Ground-state bootstrap of a circuit of four Josephson junctions on three islands

Superconducting islands 1, 2 and 3 and the ground, 0, are joined by the junctions 1–0, 1–2 (flux phase π), 2–0 (area 0.5) and 3–0 (area 0.75). A junction of the default area, 1, has capacitance C and Josephson energy 10, in units of e²/2C. A further capacitance 0.5C joins each of 1–2 and 2–3. H = 4nᵀc⁻¹n + V, where c is the capacitance matrix in units of C, nⱼ = −i ∂/∂φⱼ counts Cooper pairs, with no cut-off, and
  V = −10 cos φ₁ − 5 cos φ₂ − 7.5 cos φ₃ + 10 cos(φ₁ − φ₂).
Bound the ground energy E₀ on both sides.

Bounds, including derived ones, are rounded outwards (lower ones down, upper ones up). Gaps and growth factors come from the printed numbers.

Here c = [2.5, −1.5, 0; −1.5, 2.5, −0.5; 0, −0.5, 1.25], so the charging energy is (92n₁² + 120n₁n₂ + 48n₁n₃ + 100n₂² + 80n₂n₃ + 128n₃²)/35. The ground state is invariant under (φ₁, φ₂, φ₃) → (−φ₁, −φ₂, −φ₃). For an angle θ, write i[H, θ] = 2κm with [θ, m] = i, and V′ = i[m, V]. The stationarity of m sin tθ is the recursion 2κt⟨m cos tθ m⟩ = ⟨V′ sin tθ⟩ − ½κt³⟨cos tθ⟩. For instance, at t = 1:
  θ = φ₁: κ = 92/35, m = (23n₁ + 15n₂ + 6n₃)/23, V′ = (230 sin φ₁ + 75 sin φ₂ + 45 sin φ₃ − 80 sin(φ₁ − φ₂))/23
    ⟨m cos θ m⟩ = (8050 − 2116⟨cos φ₁⟩ − 2800⟨cos φ₂⟩ − 8050⟨cos 2φ₁⟩ − 2625⟨cos(φ₁ + φ₂)⟩ − 1575⟨cos(φ₁ + φ₃)⟩ + 1575⟨cos(φ₁ − φ₃)⟩ + 2625⟨cos(φ₁ − φ₂)⟩ + 2800⟨cos(2φ₁ − φ₂)⟩)/8464
  θ = φ₁ − φ₂: κ = 72/35, m = (4n₁ − 5n₂ − 2n₃)/9, V′ = (40 sin φ₁ − 25 sin φ₂ − 15 sin φ₃ − 90 sin(φ₁ − φ₂))/9
    ⟨m cos θ m⟩ = (−3150 + 875⟨cos φ₁⟩ + 1400⟨cos φ₂⟩ − 648⟨cos(φ₁ − φ₂)⟩ − 1400⟨cos(2φ₁ − φ₂)⟩ + 525⟨cos(φ₁ − φ₂ + φ₃)⟩ − 525⟨cos(φ₁ − φ₂ − φ₃)⟩ − 875⟨cos(φ₁ − 2φ₂)⟩ + 3150⟨cos(2φ₁ − 2φ₂)⟩)/2592

For a real periodic F, H is the local energy ε = (H exp F)/exp F plus a positive form in the operators ∂ⱼ − ∂ⱼF. Take
  F = 1.1 cos φ₁ + 0.4 cos φ₂ + 0.8 cos φ₃ − 1.2 cos(φ₁ − φ₂)
  ∂₁F = −1.1 sin φ₁ + 1.2 sin(φ₁ − φ₂)
  ∂₂F = −0.4 sin φ₂ − 1.2 sin(φ₁ − φ₂)
  ∂₃F = −0.8 sin φ₃
  ε = (−7823 − 11480 cos φ₁ − 4638 cos φ₂ − 8005 cos φ₃ + 2783 cos 2φ₁ + 1320 cos(φ₁ + φ₂) + 1056 cos(φ₁ + φ₃) − 1056 cos(φ₁ − φ₃) + 11860 cos(φ₁ − φ₂) + 400 cos 2φ₂ + 640 cos(φ₂ + φ₃) − 640 cos(φ₂ − φ₃) + 2048 cos 2φ₃ − 2112 cos(2φ₁ − φ₂) + 768 cos(φ₁ − φ₂ + φ₃) − 768 cos(φ₁ − φ₂ − φ₃) − 960 cos(φ₁ − 2φ₂) + 2592 cos(2φ₁ − 2φ₂))/1750
A sum of squares proves ε ≥ −15.8, so E₀ ≥ −15.8. With more harmonics,
  F = 1.35 cos φ₁ + 0.41 cos φ₂ + 0.86 cos φ₃ − 0.06 cos 2φ₁ − 1.52 cos(φ₁ − φ₂) − 0.07 cos(2φ₁ − 2φ₂)
  ε = (−1120584 − 929840 cos φ₁ − 341680 cos φ₂ − 762100 cos φ₃ + 308775 cos 2φ₁ + 136866 cos(φ₁ + φ₂) + 139320 cos(φ₁ + φ₃) − 139320 cos(φ₁ − φ₃) + 960142 cos(φ₁ − φ₂) + 39337 cos 2φ₂ + 70520 cos(φ₂ + φ₃) − 70520 cos(φ₂ − φ₃) + 236672 cos 2φ₃ − 74520 cos 3φ₁ − 14760 cos(2φ₁ + φ₂) − 12384 cos(2φ₁ + φ₃) + 12384 cos(2φ₁ − φ₃) − 302080 cos(2φ₁ − φ₂) + 104576 cos(φ₁ − φ₂ + φ₃) − 104576 cos(φ₁ − φ₂ − φ₃) − 94400 cos(φ₁ − 2φ₂) + 3312 cos 4φ₁ + 29184 cos(3φ₁ − φ₂) + 315072 cos(2φ₁ − 2φ₂) − 30240 cos(3φ₁ − 2φ₂) + 9632 cos(2φ₁ − 2φ₂ + φ₃) − 9632 cos(2φ₁ − 2φ₂ − φ₃) − 11480 cos(2φ₁ − 3φ₂) + 2688 cos(4φ₁ − 2φ₂) + 76608 cos(3φ₁ − 3φ₂) + 3528 cos(4φ₁ − 4φ₂))/175000
Now ε ≥ −15.34, so E₀ ≥ −15.34.

At level L, an operator O combines products of up to L of V's exponentials, and of up to L − 1 with one nⱼ. Every state has ⟨O†O⟩ ≥ 0, and the ground state is stationary and has ⟨O†[H, O]⟩ ≥ 0 too. The least and greatest ⟨H⟩ that they allow bound E₀, by exactly checked semidefinite duals. The gap is from the lower bound to the best trial energy, relative to the zero-point energy, E₀ − min V ≈ 8.10.

L | operators | lower, from ⟨O†O⟩ alone | lower | upper | gap | seconds
1 | 12 | −15.43 | −15.19 | none | 0.098 | 0.08
2 | 62 | −14.481 | −14.419 | −12.42 | 0.0027 | 7

Trial states give E₀ ≤ −12.03 (a product state) and E₀ ≤ −14.397 (all |nⱼ| ≤ 9). With constraints left out at level 2:

restriction | lower | distance from the best trial energy grows by
no exponential multiplies an nⱼ | −14.60 | ×9.2
only multiples of one term's angle | −14.428 | ×1.4
⟨O†[H, O]⟩ ≥ 0 only at level 1, stationarity kept | −14.478 | ×3.7
no product of two exponentials | −14.52 | ×5.6
no new operator uses φ₂ | −14.431 | ×1.5

The constraints bound other means too. The last two columns are uncertified.

mean of | certified at level 2, with ⟨H⟩ ≤ the trial energy | an optimum of ⟨O†O⟩ ≥ 0 at level 1 | product state
cos φ₁ | [0.737, 0.757] | 0.73 | 0.86
cos(φ₁ − φ₂) | [−0.784, −0.770] | −0.76 | −0.57
cos φ₂ | [−0.544, −0.519] | −0.42 | −0.66
cos φ₃ | [0.741, 0.759] | 0.76 | 0.75
n₁² | [1.056, 1.096] | 0.88 | 0.82
n₁n₂ | [−0.588, −0.556] | −0.47 | 0 within 10⁻⁴
n₃² | [0.424, 0.464] | 0.34 | 0.43

The mean of −5 cos φ₂ is provably positive, so that term is frustrated. O = −0.8 sin φ₁ + 0.5 sin φ₂ + 0.4 sin φ₃ − sin(φ₁ − φ₂) has zero mean, ⟨O[H, O]⟩ ≤ 3.023 and ⟨O²⟩ ≥ 1.194, so E₁ − E₀ ≤ 2.532 (diagonalization gives 2.122). With a flux phase of 0 on junction 1–2 instead, level 2 and a trial state put E₀ in [−21.692, −21.679], lower by at least 7.26.